Temple's bound by hand for the lowest Pᵉ level of charges −2, −1, +8 with masses 5, 1, ∞

Particles 1, 2 and 3 have charges −2, −1, +8 and masses 5, 1, ∞, and move in continuous space. With ħ = 1,
H = p₁²/10 + p₂²/2 − 16/r₁ − 8/r₂ + 2/r₁₂,
where r₁ and r₂ are measured from particle 3.
The Pᵉ sector has L = 1 and even parity. It has no s orbitals, so its continuum starts at E∞ = −160, the 2p energy of the pair (1, 3). Enclose its lowest level E₁ with a single exponential, relative to the binding energy B = E∞ − E₁.

Bounds are rounded outwards (lower ones down, upper ones up). Gaps and the final percentages come from the printed numbers.

The next level. Removing the positive term 2/r₁₂ lowers the first levels to −168 (2p2p), −163.5555… (2p3p) and −162 (2p4p). On 2p2p and 2p3p, r₁₂ has the matrix D ≈ [0.62873, −0.22027; −0.22027, 1.5642], and by Cauchy–Schwarz 1/r₁₂ is at least the operator that is D⁻¹ on them and 0 elsewhere (Bazley's projection). Adding 2D⁻¹ to their energies gives [−164.6539, 0.4712; 0.4712, −162.2105], with eigenvalues −164.742 and −162.123. 2p4p and the higher states stay put, so, rounding down, E₂ ≥ −162.13. With no level in between, (H − E₁)(H + 162.13) ≥ 0, which is Temple's E₁ ≥ ⟨H⟩ − σ²/(−162.13 − ⟨H⟩) for a state with ⟨H⟩ < −162.13 and variance σ².

An uncorrelated function. Take φ = A exp(−40r₁ − 3r₂), with wⱼ = xⱼ + iyⱼ, A = w₁z₂ − z₁w₂ and θᵢ the angle at particle i:
Hφ/φ = −164.5 − 2/r₂ + 2/r₁₂.
Here ⟨1/r₂⟩ = 1.5 and ⟨1/r₁₂⟩ ≈ 1.4917841, so ⟨H⟩ ≈ −164.500000 − 3.000000 + 2.983568 = −164.516432, which rounds up to −164.51643. Also ⟨1/r₁₂²⟩ ≈ 2.9530301, ⟨1/r₂²⟩ = 3 and ⟨1/(r₂r₁₂)⟩ ≈ 2.9589409. The covariances of 1/r₂ and 1/r₁₂ are
[0.75000, 0.72126; 0.72126, 0.72761].
Weighted by the coefficients in Hφ/φ, the diagonal gives 3.0000 + 2.9104 and the cross terms −5.7701, so σ² ≈ 0.1403. Subtracting 0.1403/2.38643 gives −164.5753 ≤ E₁ ≤ −164.51643.

A correlated function. Take φ = A exp(−40r₁ − 3r₂ + 0.05r₁₂):
Hφ/φ = −164.5015 − 2/r₂ + 1.88/r₁₂ + 0.4 cos θ₁ + 0.15 cos θ₂.
Here ⟨1/r₂⟩ ≈ 1.47513, ⟨1/r₁₂⟩ ≈ 1.46705, ⟨cos θ₁⟩ ≈ 0.0746024 and ⟨cos θ₂⟩ ≈ 0.994699, so ⟨H⟩ ≈ −164.50150 − 2.95026 + 2.75805 + 0.02984 + 0.14920 = −164.51467, which rounds up to −164.5146. The covariances of 1/r₂, 1/r₁₂, cos θ₁ and cos θ₂ are
[0.7256, 0.6982, 0.03491, −0.006954; 0.6982, 0.7039, −5.081e-4, −0.006774; 0.03491, −5.081e-4, 0.1992, −3.387e-4; −0.006954, −0.006774, −3.387e-4, 1.828e-4].
Weighted by the coefficients in Hφ/φ, the diagonal gives 2.902 + 2.488 + 0.032 + 0.000004 and the cross terms −5.307, so σ² ≈ 0.115. Subtracting 0.115/2.3846 gives −164.5629 ≤ E₁ ≤ −164.5146.

For scale, a separate calculation with 111 Hylleraas terms gives −164.5173213 ≤ E₁ ≤ −164.5173183, whose upper end gives B ≈ 4.52. These are several choices of exp(−αr₁ − βr₂ + γr₁₂), some tuned on a coarse grid:
choice | α, β, γ | E₁ ≤ | σ² | E₁ ≥ | gap/B
hydrogenic | 40, 4, 0 | −164.0382 | 5.07 | −166.70 | 0.59
tuned for ⟨H⟩ at γ = 0 | 40, 3, 0 | −164.51643 | 0.1403 | −164.5753 | 0.013
tuned for Temple at γ = 0 | 40, 3, 0 | −164.51643 | 0.1403 | −164.5753 | 0.013
tuned for ⟨H⟩ | 40, 3, 0 | −164.51643 | 0.1403 | −164.5753 | 0.013
tuned for Temple | 40, 3, 0.05 | −164.5146 | 0.115 | −164.5629 | 0.011
exact cusps | 40, 4, 5/6 | −164.4410 | 8.79 | −168.25 | 0.84

One more term, ψ = (1 + t f) A exp(−40r₁ − 3r₂ + 0.05r₁₂), with t chosen for the lower bound:
f | t | E₁ ≤ | σ² | E₁ ≥ | gap/B
r₁₂² | −0.011 | −164.51566 | 0.107 | −164.5606 | 0.0099
r₁r₂ cos θ₃ | 0.023 | −164.5146 | 0.109 | −164.5604 | 0.010
r₂ | −0.067 | −164.5168 | 0.1023 | −164.5597 | 0.0095
The table leaves out f = r₁₂, (r₁ − r₂)², r₁r₂, r₁, r₂² and (r₁₂ − r₂), each of which removes under 3% of the lower bound's error. For f = r₂, in Lehmann's form, E₁ ≥ −162.13 + ‖(H + 162.13)ψ‖²/⟨ψ|H + 162.13|ψ⟩ ≈ −162.13 − (5.8016 + 9.8904t + 5.3805t²)/(2.3847 + 3.9758t + 1.5018t²), which at t = −0.067 is at least −164.5597.

Measured from −164.5173183, that function's upper bound is 0.011% of B higher and its lower bound 0.94% lower, against 77% without repulsion. Bazley's small matrix itself gives E₁ ≥ −164.75, which is 5.1% lower.